Classical Heisenberg spins on the stacked triangular lattice, with J₁, J₂ and J₃′

The infinite stacked triangular lattice consists of the integer points (x, y, z), with metric R² = x² + xy + y² + 2z². Each site has a classical unit vector S in three dimensions, and H = Σ J Sᵢ·Sⱼ, counting each pair once, with couplings labelled by symmetry class.

class | R² | example | pairs per site
1 | 1 | (0,0,0) to (1,0,0) | 3
2 | 2 | (0,0,0) to (0,0,1) | 1
3′ | 3 | (0,0,0) to (1,1,0), Δz = 0 | 3

Bound the ground-state energy per site, E₀, for (J₁, J₂, J₃′) = (6, 3, 1), (12, 9, −5), (5, −1, 1) and (10, −1, 1).

The Luttinger–Tisza method relaxes |S| = 1 on every site to ⟨|S|²⟩ = 1 on average. The energy is then a quadratic form in Fourier modes, so E₀ ≥ min λ(k), where λ is Λ = ½ Σ J e^(ik·r), summed over the separations r. Here k·r = ux + vy + wz.
Λ = J₁(cos u + cos(u−v) + cos v) + J₂ cos w + J₃′(cos(2u−v) + cos(u+v) + cos(u−2v))

Symmetric points of the zone give:
k₁ = (0°, 0°, 0°): 3J₁ + J₂ + 3J₃′
k₂ = (180°, 0°, 0°): J₂ − J₁ − J₃′
k₃ = (0°, 0°, 180°): 3J₁ − J₂ + 3J₃′
k₄ = (−120°, 120°, 0°): (2J₂ + 6J₃′ − 3J₁)/2
k₅ = (180°, 0°, 180°): −J₁ − J₂ − J₃′
k₆ = (−120°, 120°, 180°): (6J₃′ − 3J₁ − 2J₂)/2

For (6, 3, 1), in terms of each class's mean C = ⟨Sᵢ·Sⱼ⟩, the energy per site is E = 18C₁ + 3C₂ + 3C₃′ ≥ −24. A squared sum of the spins a, b, c, … of a cluster is never negative, and averaging it over the cluster's symmetry images constrains these means. Brackets give the classes of its pairs.
On the centred triangle a (1,−1,0), b (−1,0,0), c (0,0,0), d (0,1,0) [ac, bc, cd in class 1; ab, ad, bd in 3′], ⟨|a + b + c + d|²⟩ = 4 + 6C₁ + 6C₃′, so L₁ = 2 + 3C₁ + 3C₃′ ≥ 0.
On the 6-site cluster a (0,0,0), b (1,0,0), c (2,0,0), d (0,1,0), e (1,1,0), f (0,2,0) [ab, ad, bc, bd, be, ce, de, df, ef in 1; ae, bf, cd in 3′; ac, af, cf in a further class 4, with R² = 4], ⟨|a + 3b + c + 3d + 3e + f|²⟩ = 30 + 90C₁ + 18C₃′ + 6C₄, so 5 + 15C₁ + 3C₃′ + C₄ ≥ 0. On a (0,0,0), b (1,0,0), c (2,0,0), d (−1,1,0), e (1,1,0), f (0,2,0), g (1,2,0) [ab, ad, bc, be, ce, ef, eg, fg in 1; ae, bd, bf, cg, df in 3′; ac, af, bg, cf, de in 4; ag, cd, dg in a further class 7, with R² = 7], ⟨|a + b + c + d − e − 2f − g|²⟩ = 10 + 12C₁ − 10C₃′ − 10C₄ − 2C₇, so 5 + 6C₁ − 5C₃′ − 5C₄ − C₇ ≥ 0. On a (0,0,0), b (1,0,0), c (2,0,0), d (0,1,0), e (2,1,0), f (−1,2,0), g (1,2,0) [ab, ad, bc, bd, ce, df, eg in 1; af, be, cd, cg, dg in 3′; ac, bf, bg, de, fg in 4; ae, ag, cf, ef in 7], ⟨|b + c + d + f − a − e − 2g|²⟩ = 10 + 4C₁ − 10C₃′ − 10C₄ + 6C₇, so 5 + 2C₁ − 5C₃′ − 5C₄ + 3C₇ ≥ 0. Adding these three with weights 20, 3 and 1 cancels C₄ and C₇ and leaves 120 + 320C₁ + 40C₃′ ≥ 0, or L₂ = 3 + 8C₁ + C₃′ ≥ 0. So E + 10 = (2/7)L₁ + (15/7)L₂ + 3(1 + C₂) ≥ 0.
In floating point, λ = 24, −4, 18, −3, −10, −9 at the symmetric points. The least found is −10, at k₅.
Collinear spins at azimuth k·r on the site at r, with k = (180°, 0°, 180°), all at polar angle 90° (as whenever none is given), have C = (−1/3, −1, −1/3) and E = −10. So E₀ = −10. Relative to the size of the upper bound, the gaps were 140% (bonds) and 0 (squares). The lower bound used only ⟨|S|²⟩ = 1, so it holds for every mode. The uniform mode has eigenvalue 24, so at magnetization M, E ≥ −10 + 34M², and a field h ≥ 68, which adds −hM, saturates the spins.

For (12, 9, −5), E = 36C₁ + 9C₂ − 15C₃′ ≥ −60. Better, E + 42 = (9/2)L₂ + 9(1 + C₂) + (39/2)(1 − C₃′) ≥ 0.
Here λ = 30, 2, 12, −24, −16, −42 at the symmetric points. The least found is −42, at k₆.
Coplanar spins with k = (120°, −120°, 180°) have C = (−1/2, −1, 1) and E = −42. So E₀ = −42. The gaps were 43% (bonds) and 0 (squares).

For (5, −1, 1), E = 15C₁ − C₂ + 3C₃′ ≥ −19. Better, E + 7 = (3/7)L₁ + (12/7)L₂ + (1 − C₂) ≥ 0.
Here λ = 17, −7, 19, −11/2, −5, −7/2 at the symmetric points. The least found is −7, at k₂.
Collinear spins with k = (180°, 0°, 0°) have C = (−1/3, 1, −1/3) and E = −7. So E₀ = −7. The gaps were 171% (bonds) and 0 (squares).

For (10, −1, 1), E = 30C₁ − C₂ + 3C₃′ ≥ −34. Better, E + 13 = (15/4)L₂ + (1 − C₂) + (3/4)(1 − C₃′) ≥ 0.
Here λ = 32, −12, 34, −13, −10, −11 at the symmetric points. The least found is −13, at k₄.
Coplanar spins with k = (120°, −120°, 0°) have C = (−1/2, 1, 1) and E = −13. So E₀ = −13. The gaps were 162% (bonds) and 0 (squares).